H at 4 bohr from a hard wall, in a magnetic field of 0.6, m = −1: a short moment bootstrap, with its complete proof

An electron moves at distance r from a nucleus of charge 1 fixed at the origin. A magnetic field of strength 0.6 is parallel to z. In the symmetric gauge, and with spin left out, it adds 0.6²/8 times the squared distance from the axis, and 0.6/2 times the angular momentum about it. A hard wall confines it to z ≥ −4. E is the lowest level with angular momentum −1 about the z axis. In atomic units
  H = −∇²/2 + V, with V = −1/r + 9(r² − z²)/200 − 3/10.
A large variational calculation gives a computed E, which guides the searches but is not used in the proofs. The task is to bound E from both sides without a basis set, by a proof that can be checked by hand.

The configurations are |z| ≤ r with z ≥ −4. The lowest state is unique and has no nodes beyond those that its symmetry forces, so it is χ times a function of r and z, where χ = x − iy. As ∇²χ = 0, ∇²(χf) = χΔf, where Δf = ∇²f + 2∇χ·∇f/χ. Then
  |∇r|² = 1, |∇z|² = 1, ∇r·∇z = z/r, Δr = 4/r, Δz = 0.

Let ψ be the lowest state, ⟨X⟩ the mean of X with weight |ψ|², and g = ∇ ln(ψ/χ). For any function f, ⟨f(H − E)⟩ = 0, which after integrating by parts reads
  ⟨f|g|²/2 + f(V − E) − Δf/4⟩ = 0.
For any vector field Y, integrating by parts gives
  ⟨Y·g + div Y/2⟩ = 0,
where div includes the weight |χ|², so that div(h∇v) = ∇h·∇v + hΔv. Here Y and ∇f must stay bounded near the charges, have no jumps, and grow at most like a power, so that no boundary term is left. The bootstrap keeps a few of these identities, forgets that they come from a wave function, and allows any probability distribution of the configuration and of g that satisfies them. The bound is the lowest energy of any allowed distribution. An identity that this distribution already satisfies can't improve it alone. One that it violates may not either, if other distributions tie with it. To prove a bound, add the identities with multipliers, so that f and Y become sums. Completing the square in g gives
  ⟨f(V − E) − Δf/4 + div Y/2 − |Y|²/(2f)⟩ ≤ 0, provided that f ≥ 0.
So if the function in these brackets is nowhere negative with E₀ in place of E, then (E − E₀)⟨f⟩ ≥ 0, and E ≥ E₀. “Proved” means that this was verified rigorously for all configurations by Bernstein subdivision. Proved bounds are rounded outwards. Limits are for ε → 0⁺, and a vanishing probability can still add to a mean that is large there. The distributions are rounded, so they meet even the kept identities only to within about 3% of their terms.

Each round scans a list of 18 simple identities for single additions, taking each f with its matching Y. It also looks for groups, by adding all the identities up to some degree and, if they gain, dropping the least useful in turn. It sets aside additions that gain too little, are numerically doubtful, or would bring more than 6 new identities or 11 in all. Of the rest it keeps the one with the largest estimate of ln(old gap/new gap)/(n + 1), even if another has a better bound. Here n is the number of identities added, and the gap is to the computed E. Any other additions shown are picked afterwards, and only if their bounds are worse and don't nearly tie. The tests on the distributions also come afterwards, and play no part in the choice.

Start with (1) and (2):
  (1) f = 1: ⟨|g|²⟩/2 − ⟨1/r⟩ + 9⟨r² − z²⟩/200 − 3/10 − E = 0.
  (2) Y = ∇r: ⟨∇r·g⟩ + 2⟨1/r⟩ = 0.
With f = 1 and Y = 0.5∇r, E ≥ −0.43 is proved.
The allowed distribution with the lowest energy is about this one (computed), which no wave function has:
  probability 1 at r = 4, z = −4 (at the wall, along −z), with g = −0.5∇r

Round 1. Some of the candidate identities, tested on this distribution with E = −0.43:
  (3) f = z: ⟨z|g|²⟩/2 − ⟨z/r⟩ + 9⟨z(r² − z²)⟩/200 − 3⟨z⟩/10 − E⟨z⟩ = 0.
    Here the left side is −0.50 + 1.00 + 0 + 1.20 − 1.72 ≈ −0.02.
  (4) Y = r∇r: ⟨r∇r·g⟩ + 5/2 = 0.
    Here the left side is −2.00 + 2.50 ≈ 0.50.
  (5) Y = z∇r: ⟨z∇r·g⟩ + 5⟨z/r⟩/2 = 0.
    Here the left side is 2.00 − 2.50 ≈ −0.50.
  (6) Y = ∇z: ⟨∇z·g⟩ = 0.
    Here the left side is 0.500.
  (7) Y = z∇z: ⟨z∇z·g⟩ + 1/2 = 0.
    Here the left side is −2.00 + 0.50 ≈ −1.50.
Adding identities to those kept so far would give (computed):
  (3) and (5): no gain (meaning under about 1% of what is left to gain)
  (6): no gain
  (3), (4) and (7): E ≥ −0.12
Keep (3), (4) and (7). Leaving one of them out would give, for example (computed):
  (3) and (4) alone: no gain
  (3) and (7) alone: E ≥ −0.39
With none left out, the optimum is near f = 1 and Y = (0.537 + 0.188r)∇r − 0.188z∇z.
The search goes on, and adds identities in one more round. A short proof is then sought for each round in turn, from the last back, and this is the latest round that gives one. The best bound proved along the way, by Bernstein subdivision, is E ≥ −0.109, with f = 1 and Y = (0.5 + 0.207r − 0.034z)∇r − 0.173z∇z.

No short proof is found for E₀ = −0.13, so settle for E₀ = −0.15. Try larger and larger scales for the multipliers, rounding them to whole numbers one at a time and optimizing the rest again. The shortest proof found has f = 15 and Y = (8 + 3r)∇r − 3z∇z. Then
  Δf = 0
  div Y = 32/r + 12
  |Y|² = (8 + 3r)² − 6z²(8 + 3r)/r + 9z²
  U = f(V − E₀) − Δf/4 + div Y/2 = 1/r + 0.675(r² − z²) + 3.75
No term of f is negative, so it remains to show that 2fU ≥ |Y|². Multiply by D = 20r, which is positive:
  2DU = 40 + 150r + 27r³ − 27rz²
  D|Y|² = 1280r + 960r² − 960z² + 180r³ − 180rz²
  N = D(2fU − |Y|²) = 600 + 970r − 960r² + 960z² + 225r³ − 225rz²
First put r = v + z, with z ≥ 0 and v ≥ 0. Then
  N = 600 + 970v + 970z − 960v² − 1920vz + 225v³ + 675v²z + 450vz²
Rounding each coefficient down gives N ≥ 10Q, where
  Q = 60 + 97v + 97z − 96v² − 200vz + 22v³ + 67v²z + 45vz²
    Its terms come closest to cancelling near v = 2.4, z = 0.15, so try simple squares, including some that are small there, and choose among them by linear programming:
    = 11v(5 − 2v − 2z)²/2 + (12 + 23z)(2 − v)² + 12 + 15v/2 + 5z + 2v² + 2vz + 23vz²
For the remaining configurations put r = 4 − 4v + w and z = 4v − 4, with 0 ≤ v ≤ 1 and w ≥ 0. Then
  N = 4480 − 3880v + 490w − 6720vw + 1740w² + 7200v²w − 2700vw² + 225w³
    Its terms come closest to cancelling near v = 1, w = 2.4, so try simple squares, including some that are small there, and choose among them by linear programming:
    = 640(1 − v²)(2 − w)² + 55w(2w − 5v)² + 130(w − 2v)² + 340w²(1 − v) + 10(1 − v)³(4 + 11w) + 5(1 − v)²(376 + 587w + 126w²) + 5w + 40v² + 40v³ + 5w³ + 110v³w + 10v²w²
In the final forms, every term is a product of squares and of factors that are nonnegative in the allowed ranges, so N ≥ 0 everywhere, and E ≥ −0.15.

For an upper bound, try ψ = χP exp(−S), with S = α(r + z) and P equal to (4 + z) times a polynomial. With the parameters optimized (computed), a constant polynomial gives 0.1167. Add up to three more terms, one at a time, for as long as each closes at least 5% of the gap to the computed E and leaves the working short.
For the first of them, 11 candidates are tried. The best, and a few of those that do clearly worse, would give:
  z: 0.0412
  r² − z²: 0.0623
  r: 0.0267
  r − z: 0.0141
  rz: 0.0488
Keep r − z.
The other 10 are tried for the next term, and are listed in the same way:
  r²z: −0.0052
  r: 0.0131
  (r − z)²: −0.0135
  rz²: −0.0075
Keep (r − z)².
The other nine are tried for the next term, and are listed in the same way:
  r³: −0.0210
  z²: −0.0274
  r²: −0.0238
Keep z².

Take S = 2(r + z)/3 and P = (104 + (r − z)² − 22r + 22z + 2z²)(4 + z). By the variational principle E ≤ ⟨WP² + |∇P|²/2⟩/⟨P²⟩, where ⟨X⟩ is now the mean of X with weight |χ|² exp(−2S). Here
  W = V + ΔS/2 − |∇S|²/2 = 1/(3r) − 67/90 − 4z/(9r) + 9r²/200 − 9z²/200
  P² = 173056 − 73216r + 159744z + 11072r² − 58752rz + 65152z² − 704r³ + 7648r²z − 19168rz² + 15552z³ + 16r⁴ − 416r³z + 1908r²z² − 3336rz³ + 2308z⁴ + 8r⁴z − 76r³z² + 212r²z³ − 316rz⁴ + 204z⁵ + r⁴z² − 4r³z³ + 10r²z⁴ − 12rz⁵ + 9z⁶
  |∇P|²/2 = 22304 − 16896z/r − 6464r − 11744z²/r + 19872z + 674r² − 3552rz − 3216z³/r + 6846z² − 30r³ + 212r²z − 740rz² − 406z⁴/r + 1060z³ + r⁴/2 − 4r³z + 21r²z² − 50rz³ − 18z⁵/r + 137z⁴/2
Put r = v + w and z = v − w. The volume element times |χ|² is proportional to vw(v + w), with w from 0 to 4 + v and v from 0 to ∞. Every integrand is then a polynomial times an exponential, and ∫vⁿ exp(−kv) = n!/kⁿ⁺¹.
With the exact means, ⟨P²⟩ ≈ 4358 and ⟨WP² + |∇P|²/2⟩ ≈ −116.1, which proves E ≤ −0.0266.

Together, −0.15 ≤ E ≤ −0.0266, a window of 0.1234.